Temple and Lehmann bounds for a Navarro–Frenk–White halo in the p wave

In the continuum in three dimensions, H = −½∇² + V(r) (ħ = 1, unit mass), with V(r) = −200 ln(1 + r)/r. Bound the lowest level E with ℓ = 1, using N-term polynomials in r times r² e^(−5r) or in r² times r² e^(−5r²) as reduced radial functions. Errors are relative to the binding energy.

Bounds are rounded outwards (lower ones down, upper ones up), and Temple's parameter ρ is rounded down. Errors and the gap come from the printed numbers.

Temple's bound, E ≥ ⟨H⟩ − σ²/(ρ − ⟨H⟩) with σ² = ⟨H²⟩ − ⟨H⟩², follows from (H − E)(H − ρ) ≥ 0. It needs a ρ above ⟨H⟩ and no higher than the rest of this sector's spectrum. Interval arithmetic shows V + 1/r² ≥ −120.537 + 1.018152/sinh²(1.2r) − 57.881088 sech²(1.2r). That Pöschl–Teller potential, a constant plus ½[α²s(s − 1)/sinh²(αr) − α²b(b + 1) sech²(αr)] with α = 1.2, s = 1.79 and b = 8.48, adds ½[−α²(b − s − 2n)²] to that constant for n nodes. It therefore has its second level at −120.537 + ½[−(1.2·4.69)²] ≈ −136.37, so take ρ = −136.4. For reference, node counting gives −151.961376 < E < −151.961374. The tables give the N-term Ritz upper bound, that state's variance and Temple bound, and Lehmann's lower bound. Brackets give errors from the middle of the node count's interval.

For u = r² e^(−5r), Hu/u = 10/r − 12.5 − 200 ln(1 + r)/r. ⟨1/r⟩ = 5/2 = 2.5 and ⟨ln(1 + r)/r⟩ ≈ 0.81718592, so ⟨H⟩ ≈ −150.937184. The square is 100/r² − 250/r + 156.25 + 40000 ln²(1 + r)/r² − 4000 ln(1 + r)/r² + 5000 ln(1 + r)/r, so ⟨H²⟩ ≈ 833.3333 − 625.0000 + 156.2500 + 26863.9589 − 8469.8897 + 4085.9296 ≈ 22844.5821 and σ² ≈ 62.549. Temple subtracts 62.549/14.537 ≈ 4.303.
With u normalized and ru added, the matrices of 1, H and H² are S ≈ [[1, 0.5], [0.5, 0.3]], H ≈ [[−150.937, −75.236], [−75.236, −44.1319]] and G ≈ [[22844.6, 11327.3], [11327.3, 6512.51]]. From the unrounded entries, Ritz's equation is λ² + 283.5395λ + 20013.54 ≈ 0. Lehmann's bound, the best Temple bound in the span, is the root below ρ of det(G − ρH − λ(H − ρS)), here λ² + 204.0329λ + 7836.695 ≈ 0.
N | Ritz | its σ² | its Temple bound | Lehmann
1 | −150.9 (0.70%) | 62.5 | −155.3 (2.2%) | −155.3 (2.2%)
2 | −150.99 (0.64%) | 77.0 | −156.3 (2.9%) | −152.72 (0.50%)
3 | −151.6942 (0.18%) | 13.704 | −152.60 (0.42%) | −152.039 (0.051%)
4 | −151.939 (0.015%) | 2.52 | −152.11 (0.098%) | −152.017 (0.037%)
6 | −151.9530 (0.0055%) | 1.41 | −152.044 (0.054%) | −151.978 (0.011%)
8 | −151.96124 (0.000089%) | 0.0375 | −151.9637 (0.0015%) | −151.9625 (0.00074%)
At N = 8 (1.4 s), the Ritz state's innermost 1% of probability carries 76% of σ², and its outermost 1% carries 10%. The node count's ρ = −135.9 would take Lehmann's bound to −151.96221 (0.00055%).

For u = r² e^(−5r²), Hu/u = 25 − 50r² − 200 ln(1 + r)/r. ⟨r²⟩ = 1/4 = 0.25 and ⟨ln(1 + r)/r⟩ ≈ 0.821226885, so ⟨H⟩ ≈ −151.745377. The square is 625 − 2500r² + 2500r⁴ + 40000 ln²(1 + r)/r² − 10000 ln(1 + r)/r + 20000r ln(1 + r), so ⟨H²⟩ ≈ 625.0000 − 625.0000 + 218.7500 + 27058.1586 − 8212.2689 + 3969.8335 ≈ 23034.4732 and σ² ≈ 7.8138. Temple subtracts 7.8138/15.345 ≈ 0.5092.
Adding r²u gives S ≈ [[1, 0.25], [0.25, 0.0875]], H ≈ [[−151.745, −37.8233], [−37.8233, −12.7977]] and G ≈ [[23034.5, 5726.36], [5726.36, 1878.33]]. From the unrounded entries, Ritz's equation is λ² + 286.5491λ + 20455.33 ≈ 0. Lehmann's is λ² + 274.9449λ + 18680.36 ≈ 0.
N | Ritz | its σ² | its Temple bound | Lehmann
1 | −151.745 (0.14%) | 7.81 | −152.26 (0.20%) | −152.26 (0.20%)
2 | −151.77 (0.13%) | 7.26 | −152.25 (0.19%) | −152.25 (0.19%)
3 | −151.936 (0.017%) | 1.81 | −152.053 (0.060%) | −152.023 (0.041%)
4 | −151.9477 (0.0090%) | 1.14 | −152.022 (0.040%) | −152.016 (0.036%)
6 | −151.9591 (0.0015%) | 0.301 | −151.979 (0.012%) | −151.978 (0.011%)
8 | −151.96076 (0.00040%) | 0.110 | −151.9679 (0.0043%) | −151.9676 (0.0041%)
At N = 8 (1.6 s), the Ritz state's innermost 1% of probability carries 47% of σ², and its outermost 1% carries 10%.

With ρ = −136.4, the tables give at best −151.9625 ≤ E ≤ −151.96124, a gap of 0.00083%.